A one-dimensional cluster A₂BC with contact forces

The real line holds two bosons A of mass 2, one particle B of mass 4 and one particle C of mass 1. H = Σpᵢ²/2mᵢ + Σgᵢⱼδ(xᵢ − xⱼ) over six pairs (ħ = 1), where g(AA) = −2, g(AB) = −4, g(AC) = −3 and g(BC) = −3. Is A₂BC stable, and where is the bottom E of its spectrum?

Decimal bounds, including those on the margin of stability, are rounded outwards (lower ones down, upper ones up). Percentages come from the printed bounds.

A pair of reduced mass μ has the cusp exp(−κ|x|), with κ = −μg: κ(AA) = 2 × 1 = 2, κ(AB) = 4 × 4/3 = 16/3, κ(AC) = 3 × 2/3 = 2 and κ(BC) = 3 × 4/5 = 12/5. So A₂ is bound at −½ × 2 × 2 = −2, AB is bound at −½ × 16/3 × 4 = −32/3, AC is bound at −½ × 2 × 3 = −3 and BC is bound at −½ × 12/5 × 3 = −18/5.

Hall–Post: the internal kinetic energy is the sum of the pairs' relative ones with weights (mᵢ + mⱼ)/9, and each weight divides that pair's energy. That gives E ≥ −2/(4/9) − 2 × (32/3)/(2/3) − 2 × 3/(1/3) − (18/5)/(5/9) = −3049/50 = −60.9800.

Barta: E is at least the least Hψ/ψ of any positive ψ. The product ψ of the six cusps cancels every δ, and decays in each gap at the rate a = Σκ of the pairs spanning it. With vᵢ = −∂ᵢ ln ψ/mᵢ, the six orderings up to reflection have
ordering | a | v | Hψ/ψ = −Σ½mv² | probability
AABC | 28/3, 44/3, 32/5 | −14/3, −8/3, 31/15, 32/5 | −196/9 − 64/9 − 1922/225 − 512/25 = −2606/45 | 49/250
AACB | 28/3, 44/3, 196/15 | −14/3, −8/3, 8/5, 49/15 | −196/9 − 64/9 − 32/25 − 4802/225 = −2318/45 | 12/125
ABAC | 28/3, 176/15, 32/5 | −14/3, −3/5, 8/3, 32/5 | −196/9 − 18/25 − 64/9 − 512/25 = −2254/45 | 49/200
ABCA | 28/3, 176/15, 28/3 | −14/3, −3/5, 12/5, 14/3 | −196/9 − 18/25 − 72/25 − 196/9 = −2122/45 | 21/125
ACAB | 28/3, 176/15, 196/15 | −14/3, −12/5, −2/3, 49/15 | −196/9 − 72/25 − 4/9 − 4802/225 = −418/9 | 3/25
BAAC | 196/15, 176/15, 32/5 | −49/15, 2/3, 8/3, 32/5 | −4802/225 − 4/9 − 64/9 − 512/25 = −2222/45 | 7/40
The least value, in AABC, proves E ≥ −2606/45 ≥ −57.9112. The probabilities go as 1/Πa, and averaging gives E ≤ −6338/125 = −50.7040.

The v need not be a gradient. Squaring ∂ᵢ + mᵢvᵢ proves E ≥ −max Σ½mv² whenever the separation speeds of two neighbours, before and after their exchange, add up to at least −2g: 4 for AA, 8 for AB, 6 for AC and 6 for BC. The optimum rounds to this, with v reversed and negated in mirror images.
ordering | v | Σ½mv²
AABC | −4.44, −2.44, 1.97, 5.91 | 50.89305
AACB | −4.62, −2.62, 1.24, 3.3 | 50.7576
ABAC | −4.64, −0.7, 2.89, 6.3 | 50.7067
ABCA | −4.79, −0.66, 2.34, 4.93 | 50.858
ACAB | −4.94, −2.64, −0.5, 3.37 | 50.8522
BAAC | −3.33, 0.73, 2.73, 6.43 | 50.83605
In ABAC, for instance, AB has 3.94 + 4.06 = 8 with BAAC, BA has 3.59 + 4.41 = 8 with AABC and AC has 3.41 + 2.59 = 6 with ABCA. Hence E ≥ −50.89305.

For an upper bound, let the rate in a gap depend freely on the two groups that it separates: a = 9.4 for A–ABC, 13.2 for B–A₂C, 6.2 for C–A₂B, 14.4 for A₂–BC and 11.9 for AB–AC.
ordering | probability | v | Σ½mv² | contacts Σga
AABC | 0.2037 | −4.7, −2.5, 2.05, 6.2 | 55.97 | −18.8 − 57.6 − 18.6 = −95
AACB | 0.0957 | −4.7, −2.5, 1.2, 3.3 | 50.84 | −18.8 − 43.2 − 39.6 = −101.6
ABAC | 0.2466 | −4.7, −0.625, 2.85, 6.2 | 50.21 | −37.6 − 47.6 − 18.6 = −103.8
ABCA | 0.1626 | −4.7, −0.625, 2.5, 4.7 | 48.09 | −37.6 − 35.7 − 28.2 = −101.5
ACAB | 0.1158 | −4.7, −2.5, −0.65, 3.3 | 47.42 | −28.2 − 35.7 − 52.8 = −116.7
BAAC | 0.1756 | −3.3, 0.65, 2.85, 6.2 | 49.55 | −52.8 − 23.8 − 18.6 = −95.2
The unrounded entries give E ≤ −50.7481, and sums of 3, 8 and 24 such functions, with identical particles told apart and then symmetrized, give −50.7564, −50.7719 and −50.7765 (1.1 s).

Against E ≤ −50.7765, relative gaps are 20% for Hall–Post, 14% for Barta and 0.074% for the unrounded v, whose bound is −50.8142 (20 ms). Uncertified, the optimum's multipliers (and the trial state) give probability 0.246 (0.247) to ABAC, 0.216 (0.209) to AABC and 0.172 (0.172) to BAAC, the trial state's three likeliest orderings, while ⟨δ⟩ is 4.85 (4.89) for AA, 6.77 (6.78) for AB, 4.05 (4.02) for AC and 4.48 (4.48) for BC.

The same bound on the fragments gives thresholds of at least −28.9751 for C + A₂B, at least −21.9141 for A + ABC, −41/3 for AB + AC, at least −10.7621 for B + A₂C and −28/5 for A₂ + BC. So A₂BC is stable, by at least 21.8014, or about 43% of |E|.